Freezing one spin at a time: a lower bound for p-phenylenediamine in the Hubbard model

The molecule is C₆H₈N₂, with the SMILES Nc1ccc(N)cc1. Its eight heavy atoms, numbered in that order, have one π orbital each, and the eight bonds are 1–2–3–4–5–6, 7–8, 2–8 and 5–7. The Hamiltonian is H = −t Σ hᵢⱼ + Σ εᵢnᵢ + U Σ nᵢ↑nᵢ↓, where hᵢⱼ = Σσ (c†ᵢσ cⱼσ + h.c.) hops along a bond. Here t = 1 and U = 2, so energies are in units of t. The site energy εᵢ is −2.5 on nitrogens 1 and 6, and 0 elsewhere.

We bound E₀, the lowest energy of this finite lattice model with 10 π electrons, from below using only 8×8 matrices.

Bounds are rounded outwards (lower ones down, upper ones up), unless marked “about”. Gaps and percentages come from the printed numbers.

The Hückel levels are −3, −2.916, −1.686, −1, −0.661, 1, 1.186 and 2.076, so 10 free electrons close a shell below a gap of 1.661. Minimizing the one-body part and the interaction separately gives about −14.53. From above, the best determinant found gives −11.680 and a Lanczos vector of spin 0 over 3136 determinants gives E₀ ≤ −12.065, a correlation energy of 0.385.

Every multiplet has a state with five electrons of each spin. Write H = H↑ + H↓, where H↑ has the up spins' one-body terms and half of the interaction. The down electrons don't move in H↑ (a Falicov–Kimball model), so its minimum is found by freezing them on five atoms, raising those by 1, and filling the lowest five levels. H↓ has the same minimum. There are 56 patterns, in 17 symmetry classes, and all were bounded in interval arithmetic in <0.01 s. These are the lowest eight and the highest two. A bond is cut if just one of its ends holds a frozen electron.

frozen on | equivalent patterns | bonds cut | moving electrons there | energy ≥
{2, 3, 4, 5, 7} | 4 | 4 | 2.35 | −6.8237
{2, 3, 4, 7, 8} | 2 | 3 | 2.38 | −6.7865
{1, 2, 4, 5, 7} | 2 | 5 | 2.60 | −6.4799
{2, 4, 5, 6, 7} | 2 | 5 | 2.62 | −6.4672
{1, 2, 3, 4, 7} | 4 | 4 | 2.64 | −6.4409
{1, 2, 3, 5, 7} | 4 | 5 | 2.69 | −6.4281
{2, 3, 4, 6, 7} | 4 | 6 | 2.67 | −6.4243
{1, 2, 3, 4, 5} | 4 | 3 | 2.69 | −6.4170
{1, 2, 3, 4, 6} | 4 | 3 | 3.18 | −5.9411
{1, 3, 4, 6, 7} | 4 | 6 | 3.16 | −5.9289

With {2, 3, 4, 5, 7} frozen, the filled levels are −2.830, −2.798, −1.123, −0.266 and 0.193, and the next is 1.742. Before rounding, the filled levels add up to the table's first energy, so E₀ ≥ 2×(−6.8237) = −13.6474. That closes 36% of the distance from −14.53 to the upper bound and leaves 411% of the correlation energy.

Nothing yet makes the frozen and the moving electrons share one density, as the two spins do at Sᶻ = 0 in any multiplet. Adding Σ wᵢ(nᵢ↑ − nᵢ↓) to H↑ and subtracting it from H↓ leaves H unchanged, and keeps the halves mirror images. A moving electron now pays wᵢ and a frozen one −wᵢ. The table gives mean densities per spin and atom for the pattern above, each rounded on its own, and tuned values of w, with w₁ = 0.

equivalent atoms | frozen | moving | trial state | w
1, 6 | 0 | 0.98 | 0.95 | 0
2, 5 | 1 | 0.45 | 0.50 | −0.39
3, 4, 7, 8 | 3/4 | 0.54 | 0.53 | −0.35

lowest patterns now | bonds cut | filled levels' sum ≥ | Σw over the pattern | energy ≥
{1, 2, 4, 6, 7} | 7 | −7.2074 | −1.09 | −6.1174
{1, 2, 3, 4, 7} | 4 | −7.5573 | −1.44 | −6.1173
{1, 2, 4, 5, 7} | 5 | −7.5907 | −1.48 | −6.1107
{2, 3, 4, 7, 8} | 3 | −7.8964 | −1.79 | −6.1064
{2, 3, 4, 5, 7} | 4 | −7.9279 | −1.83 | −6.0979
{2, 3, 4, 6, 7} | 6 | −7.5376 | −1.44 | −6.0976

So E₀ ≥ 2×(−6.1174) = −12.2348, and the gap shrinks by 89%, to 44% of the correlation energy. For other electron numbers N the same steps give:

U | N | a lowest pattern at w = 0 | bonds cut | E₀ ≥ | with tuned w | E₀ ≤ (determinant)
2 | 8 | {2, 3, 5, 7} | 6 | −15.157 | −13.073 | −12.509
2 | 12 | {2, 3, 4, 5, 7, 8} | 2 | −8.419 | −7.842 | −7.379